Metropolis dynamics of a binary source with two bits of memory

A doubly infinite stationary sequence of bits continues with a 1 after 00, 01, 10 and 11 with probabilities 1/2, 2/3, 1/4 and 2/3. Each site flips at the rate min(1, new probability/old probability). Bound the generator's gap Δ in equilibrium.

All bounds are rounded outwards (lower ones down, upper ones up), and the certificate's g − Σa is rounded down. The percentage width comes from the printed bounds, as does the percentage after “at least”, which is rounded down.

Minus the generator is H = Σhᵢ, where hᵢ flips site i (the dot), and is a projector times the sum g of its two rates:
context | 0 → 1 | 1 → 0 | g
00·00 | 1 | 1 | 2
00·01 10·00 | 1/3 | 1 | 4/3
00·10 00·11 01·00 11·00 | 1 | 3/4 | 7/4
01·01 10·10 10·11 11·01 | 4/9 | 1 | 13/9
01·10 01·11 11·10 11·11 | 1 | 3/16 | 19/16
10·01 | 1/9 | 1 | 10/9

Path coupling gives Δ ≥ κ if a one-site difference between two copies always heals faster, by κ, than it spreads. It spreads to a neighbour at the difference of that neighbour's two flip rates. The worst contexts, one for each net rate:
context | healing rate | spreading rates at offsets −2,−1,1,2 | net
0000·1000 | 7/4 | 2/3, 2/3, 1/4, 0 | 1/6
0001·1100 | 19/16 | 0, 1/4, 13/16, 0 | 1/8
0011·0110 | 13/9 | 0, 9/16, 5/9, 1/4 | 11/144
0000·1100 | 7/4 | 2/3, 2/3, 9/16, 0 | −7/48
0011·1100 | 19/16 | 0, 13/16, 13/16, 0 | −7/16
So it fails.

On 2 free sites (in parentheses) between fixed ones, the slowest blocks of H are
00(00,01,10,11)10 (and 3 more with this spectrum): [[64,−48,−16,0], [−36,84,0,−48], [−48,0,96,−48], [0,−36,−9,45]]/48, characteristic polynomial x(16x − 31)(12x² − 49x + 40), eigenvalues 0, (49 − √481)/24, 31/16, (49 + √481)/24
01(00,01,10,11)01 (and 3 more with this spectrum): [[160,−16,−144,0], [−144,288,0,−144], [−108,0,172,−64], [0,−27,−144,171]]/144, characteristic polynomial x(5184x³ − 28476x² + 49549x − 27142), eigenvalues 0, 1.14, 1.81, 2.55
01(00,01,10,11)10 (and 3 more with this spectrum): [[128,−64,−64,0], [−144,288,0,−144], [−144,0,288,−144], [0,−27,−27,54]]/144, characteristic polynomial x(x − 2)(72x² − 235x + 115), eigenvalues 0, 0.599, 2, 2.66
10(00,01,10,11)01: [[6,−3,−3,0], [−9,13,0,−4], [−9,0,13,−4], [0,−9,−9,18]]/9, characteristic polynomial x(9x − 13)(27x² − 111x + 98), eigenvalues 0, (37 − √193)/18, 13/9, (37 + √193)/18

On 3 free sites, the slowest blocks of H are
00(000,001,010,011,100,101,110,111)10 (and 3 more with this spectrum): [[336,−144,−48,0,−144,0,0,0], [−108,300,0,−144,0,−48,0,0], [−144,0,432,−144,0,0,−144,0], [0,−108,−27,279,0,0,0,−144], [−144,0,0,0,272,−64,−64,0], [0,−144,0,0,−144,432,0,−144], [0,0,−108,0,−144,0,396,−144], [0,0,0,−108,0,−27,−27,162]]/144, eigenvalues 0, 0.801, 1.46, 2.15, 2.77, …
01(000,001,010,011,100,101,110,111)10 (and 3 more with this spectrum): [[304,−144,−16,0,−144,0,0,0], [−108,236,0,−64,0,−64,0,0], [−144,0,432,−144,0,0,−144,0], [0,−144,−27,315,0,0,0,−144], [−108,0,0,0,236,−64,−64,0], [0,−144,0,0,−144,432,0,−144], [0,0,−27,0,−144,0,315,−144], [0,0,0,−27,0,−27,−27,81]]/144, eigenvalues 0, 0.568, 1.19, 2.11, 2.53, …

A short certificate, checked exactly, is M = 0.5{h₁,h₂} + 0.5{h₂,h₃} + {h₁,h₃} + ΣᵢΣ_P aᵢ(P) g(P) Pᵢ ≥ 0, where h = Σg(P) P, with one projector P for each context:
context | g | a₁, a₂, a₃ | g − Σa
00·00 | 2 | 0.85, −0.3, 0.81 | 0.64
00·01 | 4/3 | 0.05, −0.9, 1.54 | 0.643
00·10 | 7/4 | −0.1, 0.55, 0.66 | 0.64
00·11 | 7/4 | −0.05, 0.55, 0.61 | 0.64
01·00 | 7/4 | 0.65, 0.6, −0.14 | 0.64
01·01 | 13/9 | 0.4, 0.85, −0.45 | 0.644
01·10, 01·11 | 19/16 | −0.1, 0.8, −0.16 | 0.6475
10·00 | 4/3 | 1.5, −0.9, 0.09 | 0.643
10·01 | 10/9 | 1.1, −1.7, 1.07 | 0.641
10·10 | 13/9 | −0.4, 0.85, 0.35 | 0.644
10·11 | 13/9 | −0.15, 0.45, 0.5 | 0.644
11·00 | 7/4 | 0.6, 0.55, −0.04 | 0.64
11·01 | 13/9 | 0.51, 0.44, −0.15 | 0.644
11·10 | 19/16 | −0.13, 0.77, −0.1 | 0.6475
11·11 | 19/16 | −0.14, 0.82, −0.14 | 0.6475
The anticommutators have total weight 1 at each distance up to 2, as in H², and farther terms commute and have products ≥ 0. So the translates of M add up to at most H² − 0.64H, and Δ ≥ 0.64.

The transfer matrix on 00, 01, 10, 11 is [[6,6,0,0], [0,0,4,8], [9,3,0,0], [0,0,4,8]]/12. From x(x − 1)(12x² − 2x + 1) = 0 its top eigenvalue is 1, with left vector (3, 2, 2, 4) and right (1, 1, 1, 1). So P(000) = 3/22, P(001) = 3/22, P(010) = 2/33, P(011) = 4/33, P(100) = 3/22, P(101) = 1/22, P(110) = 4/33, P(111) = 8/33.

Upper bounds. A test function Σₓe^(ikx)uₓ gives Δ ≤ f/S, its Dirichlet form over its variance, per site. Below, [w] is 1 where the string w occurs and 0 elsewhere. For u = [11] at k = 0, f sums probability × rate × |change|² over one direction of each move that contributes: 00(1→0)1 1/11 × 3/4 × 1; 10(1→0)1 1/33 × 1 × 1; 1(1→0)00 1/11 × 3/4 × 1; 1(1→0)01 1/33 × 1 × 1; 1(1→0)1 8/33 × 3/16 × 4. S is the Fourier sum of the covariances at all distances. The best few distinct bounds from each length of string, with k the best multiple of π/2 or π/3 for each u:
u | mean | covariance at distance 0, 1, … | k | S | f | Δ ≤
[0] | 5/11 | 30/121, 8/121, −7/726 | 0 | 42/121 | 10/33 | 55/63
[00] | 3/11 | 24/121, 15/242, −3/484 | π/3 | 114/407 | 25/66 | 925/684
[11] | 4/11 | 28/121, 40/363, 32/1089 | 0 | 60/121 | 25/66 | 55/72
[011] | 4/33 | 116/1089, −16/1089, −16/1089 | π/3 | 452/3663 | 37/198 | 1.52
[111] | 8/33 | 200/1089, 112/1089, 160/3267 | 0 | 184/363 | 79/198 | 0.788
[1111] | 16/99 | 1328/9801, 800/9801, 448/9801, 640/29403 | 0 | 4336/9801 | 340/891 | 0.863
Optimizing u on 3, 4, 5, 7, 9 sites (4, 8, 16, 64, 256 parameters, 0.6 s) gives Δ ≤ 0.707, 0.6964, 0.6942, 0.69373, 0.69373 at k = 0.

Lower bounds. Let εₘ be the least nonzero level of m consecutive terms with the worst fixed boundary. Terms more than 2 apart commute, so their products are ≥ 0, and ‖h‖ ≤ 2. Squaring the block and adding its translates, as Knabe did, then gives Δ ≥ (mεₘ − 2² × 2)/(m − 2), which no length below makes positive. More flexibly, a semidefinite program makes Σᵢⱼhᵢhⱼ/(m − |i − j|) − γΣhᵢ/m + Y⊗1 − 1⊗Y ≥ 0 on the block, where Y acts on the excited states of m − 1 terms, within each class of strings that they connect. Over all translates Y cancels and only distant products are missing, so H² ≥ γH and Δ ≥ γ.
m | largest matrix | εₘ ≥ | that boundary | unknowns in Y | γ | seconds
3 | 8 | 0.5684 | 01…10 | 96 | 0.656 | 0.1
4 | 16 | 0.5960 | 01…10 | 448 | 0.6872 | 0.2
5 | 32 | 0.6234 | 01…10 | 1920 | 0.69289 | 2
6 | 64 | 0.6386 | 01…10 | – | not run | 0.04
7 | 128 | 0.6450 | 01…10 | – | not run | 0.2
8 | 256 | 0.6480 | 01…10 | – | not run | 0.7

What mattered at m = 5. Each version of that inequality is limited by a worst block state (uncertified), whose products at distance 0, 1, … add up to about the best γ, in units of its energy. With Y = 0 it has 13, 28, 18, 28, 13% of its energy on successive terms (averaged over degenerate states), whereas Y forces equal shares.
version | % of its energy in the leading contexts | products by distance | γ
Y = 0 | 11·11: 27, 10·11: 12, 11·01: 12, 00·11: 9, the rest: 40 | 1.394, −0.949, 0.048, 0.007, 0.001 | 0.500
no products beyond distance 2 | 11·11: 45, 10·11: 14, 11·01: 14, 00·11: 6, the rest: 21 | 1.345, −0.969, 0.284 | 0.659
full | 11·11: 33, 10·11: 12, 11·01: 12, 00·11: 10, the rest: 33 | 1.391, −0.935, 0.220, 0.014, 0.003 | 0.69289

So 0.69289 ≤ Δ ≤ 0.69373, a width of 0.12% of the upper bound. The level ε₈ ≤ 0.6481, with 9, 20, 13, 8, 8, 13, 20, 9% of its energy on successive terms (averaged over its degenerate states), lies at least 6.4% below Δ: the ends put it inside the bulk gap.